A Landau-level droplet of eight spin-polarized fermions at L = 50 with Gaussian repulsion: bounds from smaller clusters

Eight spin-polarized fermions in the plane are restricted to one Landau level, with orbitals of angular momentum 0, 1, 2, … and total angular momentum L = 50, which leaves 638 states. A pair of relative angular momentum m (odd) has the energy V_m = (3/4)^m, as for a Gaussian potential in the lowest level. Bound the least interaction energy E.

Bounds are rounded outwards (lower ones down, upper ones up), the certificate's constant down, and the first term of each S(x) up. Gaps come from the printed numbers.

The energy is Σ V_m n_m, where n_m ≥ 0 is the mean number of pairs with that m, so conditions on the n_m bound it from below. The m of the 28 pairs sum to 8/2 times the part of L that isn't in the centre of mass, so Σ m n_m ≤ 8·50/2 = 200, a mean m ≤ 50/7. The optimum, on the convex hull of V_m, is n₇ = 26 and n₉ = 2, with V₇ ≈ 0.1335 and V₉ ≈ 0.07508, so E ≥ 26·0.1335 + 2·0.07508 → 3.62.

The guiding-centre structure factor at wave number √x is a mean square. Averaged over directions, that says S(x) = 4 exp(x/2) + Σ n_m L_m(x) ≥ 0, with Laguerre's L_m. With the first term rounded up, that optimum has S(0.5) ≈ 5.14 + 26·(−0.518) + 2·(−0.453) ≈ −9.2. Imposing it at 19 points up to x = 5 gives 6.83, at n₁ ≈ 0.962, n₃ ≈ 12.18, n₅ ≈ 2.43, n₁₁ ≈ 5.61 and n₁₃ ≈ 6.82 (rounded afterwards). The rounded certificate is V_m ≥ 0.6044 − 0.0399 m + 0.388 L_m(0.5) + 0.0069 L_m(1.5) + 0.00577 L_m(2) for m = 1, 3, …, 49, so E ≥ 28·0.6044 − 0.0399·200 − 0.388·5.14 − 0.0069·8.47 − 0.00577·10.88 ≥ 6.82. The unrounded certificate, which isn't printed, proves the stronger 6.83.

Clusters give another bound. Let e_k(M) be the least energy of k particles with angular momentum M. Any k of the eight have the same energy per pair as the whole, and a mean internal M ≤ 50(k − 1)/7, so the lower convex hull of e_k over all M ≤ 50 bounds that energy. Only M near the mean are listed, but the hull also takes in the others, bounded by diagonalization or by the hull for k − 1.
k = 3, mean M ≤ 100/7: for M = 10 to 19, e₃ ≥ 0.9, 0.8222, 0.6023, 0.6023, 0.578, 0.4027, 0.4027, 0.4027, 0.2693, 0.2693. The hull rests on M = 12 and 15, so E ≥ (28/3)·[(5/21)·0.6023 + (16/21)·0.4027] ≥ 4.20.
k = 4, mean M ≤ 150/7: for M = 17 to 26, e₄ ≥ 1.6661, 1.4251, 1.4251, 1.3632, 1.2628, 1.0632, 1.0632, 1.028, 0.9738, 0.7973. The hull rests on M = 18 and 22, so E ≥ (28/6)·[(1/7)·1.4251 + (6/7)·1.0632] ≥ 5.20.
k = 5, mean M ≤ 200/7: for M = 24 to 33, e₅ ≥ 2.759, 2.5323, 2.5033, 2.4169, 2.3006, 2.2205, 2.0053, 2.0053, 1.9509, 1.8495. The hull rests on M = 25 and 30, so E ≥ (28/10)·[(2/7)·2.5323 + (5/7)·2.0053] ≥ 6.03.

From above, the best single configuration, in the orbitals 1, 4, 5, 6, 7, 8, 9, 10, has n₁, n₃, …, n₁₅ ≈ 5.51, 4.06, 3.70, 3.64, 3.03, 2.67, 2.49, 1.65 and, from all its unrounded n_m, E ≤ 7.64. Diagonalization gives 4.64, 4.35, 4.35, 3.89, 3.18, 2.52, 2.05, 1.46 and E ≤ 7.30.
bound | largest matrix | E ≥ | gap/7.30 | time
pairs | 1 | 3.62 | 50% | –
pairs and S(x) | 1 | 6.83 | 6.4% | 20 ms
k = 3 | 30 | 4.20 | 42% | 10 ms
k = 4 | 169 | 5.20 | 29% | 50 ms
k = 5 | 1115 | 6.03 | 17% | 1 s

For L = 47 to 52, the best of these methods, rerun at each L (reaching k = 7, 5, 5, 5, 5 and 5, with clusters capped at 1,600 states), put E in [7.44, 7.82], [7.15, 7.62], [6.99, 7.40], [6.83, 7.30], [6.67, 7.23], [6.52, 7.02].